Ground-state conditions on ⟨X⟩ for the mixed-field Ising model on a modulated square-octagon lattice, J = (0.5, −0.2, 1), g = 1.5, h = 0.8

Spins 1/2 with Pauli matrices X, Y, Z sit on an infinite square-octagon lattice with a periodic pattern of couplings. Its 2D cell has four sites (A1 to A4), and A3(1,0) is A3 shifted by (1,0) cells. Each cell's six bonds form three symmetry classes:
class 1, J₁ = 0.5: A1–A2, A3–A4 (making dimers)
class 2, J₂ = −0.2: A1–A4, A2–A3 (making dimers)
class 3, J₃ = 1: A1–A3(1,0), A2–A4(0,1) (making dimers)
H = Σ J ZᵢZⱼ − h Σ Xᵢ − g Σ Zᵢ counts each bond once, with g = 1.5 and h = 0.8. Bound x, the mean of ⟨X⟩ over the sites, from both sides, for every periodic state that has the least energy per site, e.

Bounds and ranges are rounded outwards (lower ends down, upper ends up). Widths and percentages come from the printed numbers.

Let z₁, z₂, z₃ be the means of ⟨ZZ⟩ over each class, x that of ⟨X⟩ over the sites and m that of ⟨Z⟩ over the sites. Then e = 0.25 z₁ − 0.1 z₂ + 0.5 z₃ − 0.8 x − 1.5 m. A ground state is stationary, ⟨[H, O]⟩ = 0 for any local O. It is also stable, ⟨P†[H, P]⟩ ≥ 0, as no local operator P can lower its energy (Bratteli–Kishimoto–Robinson). Both conditions are linear in the state, so they survive averaging over symmetries.

Call A1 site 0 and its neighbours A2, A4, A3(1,0) sites 1 to 3. Then
  [H, Z₀]/2i = 0.8 Y₀
  [H, Y₀]/2i = 1.5 X₀ − 0.8 Z₀ − 0.5 X₀Z₁ + 0.2 X₀Z₂ − X₀Z₃
For P = aZ₀ + ibY₀, stability reads a²(0.8 x) + 2ab(0.8) + b²(1.5 m + 0.8 x − 0.5 z₁ + 0.2 z₂ − z₃) ≥ 0 for all real a and b. In particular a = ±b gives 1.6 x + 1.5 m − 0.5 z₁ + 0.2 z₂ − z₃ + 1.6 ≥ 0 and 1.6 x + 1.5 m − 0.5 z₁ + 0.2 z₂ − z₃ − 1.6 ≥ 0.
Stationarity of Y₀Z₁, with equivalent strings merged, is
  −0.5 x + 1.5 ⟨X₀Z₁⟩ + 0.8 ⟨Y₀Y₁⟩ − 0.8 z₁ + 0.2 ⟨X₀Z₁Z₂⟩ − ⟨X₀Z₁Z₃⟩ = 0.

Any state bounds e from above. These repeat a unit along the given cell vectors, perhaps with commuting or disjoint gates on top, so that interval arithmetic can evaluate them on the infinite lattice.
optimized unit | repeated by | e ≤
four unentangled spins | (1,0) (0,1) | −1.3084
four spins with 6 commuting gates exp(−iθSᶻSᶻ), one a bond, in local axes | (1,0) (0,1) | −1.3532
one 16-site cluster | (2,0) (1,−2) | −1.3530
one 12-site cluster joined by three 4-site gates | (1,1) (1,−2) | −1.3571

The matrix ⟨P†Q⟩ over any list of operators is positive semidefinite in every state. A ground state averaged over symmetries keeps its energy, so entries can be equated under translations and 4 point operations, and many vanish or coincide by spin symmetries and time reversal. Optimizing over the remaining entries, or moments, is a semidefinite program, whose dual certificate is verified in interval arithmetic. The list is centred on A1, with 1 included, and reach is the sum of an operator's sites' distances from the centre, in bonds. This positivity uses X, Y, Z to reach 2 (27); H's own bond strings to reach 3 (9); other Pauli strings on bonds to reach 1 (24); products of spins two steps apart to reach 2 (72). Stability uses X, Y, Z to reach 2 (27); bond strings to reach 1 (27). The equations come from those short products O of two listed operators whose commutator needs no new moment. Each row minimizes and maximizes x, and also e where no trial energy is assumed.
row | constraints | moments | equations | x | width, of the possible 2 | e | seconds for x
1 | positivity, and e at most the unentangled state's | 1014 | 0 | 0.628 to 0.892 | 13% | ≥ −1.3588 | 3
2 | positivity, and e at most the best trial state's | 1014 | 0 | 0.757 to 0.805 | 2.4% | ≥ −1.3588 | 3
3 | positivity and stationarity, with no trial state | 1014 | 68 | −0.414 to 0.784 | 60% | −1.3588 to 2.2636 | 2
4 | row 3, and stability for P on one site | 1014 | 68 | 0.708 to 0.784 | 3.8% | −1.3588 to −1.3062 | 3
5 | row 3, and stability for sums of one-site operators | 1158 | 106 | 0.763 to 0.784 | 1.1% | −1.3586 to −1.3464 | 4
6 | row 5, with bond strings in those sums | 1454 | 214 | 0.780 to 0.784 | 0.20% | −1.3585 to −1.3570 | 7
7 | row 6 without stationarity | 1454 | 0 | 0.779 to 0.785 | 0.30% | −1.3588 to −1.3566 | 4
8 | row 6, and e at most the best trial state's | 1454 | 214 | 0.780 to 0.784 | 0.20% | ≥ −1.3585 | 4
9 | row 8 with longer lists | 3529 | 295 | 0.782 to 0.784 | 0.10% | ≥ −1.3581 | 49

Row 9 takes X, Y, Z to reach 3 (51); H's own bond strings to reach 5 (18); three-spin products to reach 2 (81) for positivity. The trial energy alone (row 2) leaves a window of 0.048, stability and stationarity alone (row 6) leave 0.004, and together (row 8) they leave 0.004.

The rows' certificates aren't printed. Row 9 gives the best lower bound on e, and a trial state the best upper one. So −1.3581 ≤ e ≤ −1.3571. Diagonalizing 16 sites with periods (2,0) (0,2) gives an uncertified −1.3580.
The result is 0.782 ≤ x ≤ 0.784, from row 9. The unentangled state has 0.768, which is ruled out, and the best trial state has 0.784. Row 8 also bounds other symmetry-averaged means:
mean | proved range
z₁ | 0.175 to 0.195
z₂ | 0.354 to 0.371
z₃ | 0.131 to 0.149
ZZ on A1–A3 (2 steps apart) | 0.246 to 0.281
ZZ on A1–A2(1,0) (2 steps apart) | 0.247 to 0.290
ZZ on A1–A1(1,0) (3 steps apart) | 0.274 to 0.338

At other fields, row 6 needs no trial state to give:
h | x | e | width of e's range, relative to its lower end
0.2 | 0.560 to 0.598 | −0.9318 to −0.9257 | 0.65%
0.4 | 0.680 to 0.695 | −1.0619 to −1.0575 | 0.41%
0.6 | 0.741 to 0.747 | −1.2058 to −1.2033 | 0.21%
1 | 0.810 to 0.813 | −1.5180 to −1.5170 | 0.066%
1.2 | 0.834 to 0.836 | −1.6827 to −1.6820 | 0.042%
1.6 | 0.870 to 0.872 | −2.0242 to −2.0238 | 0.020%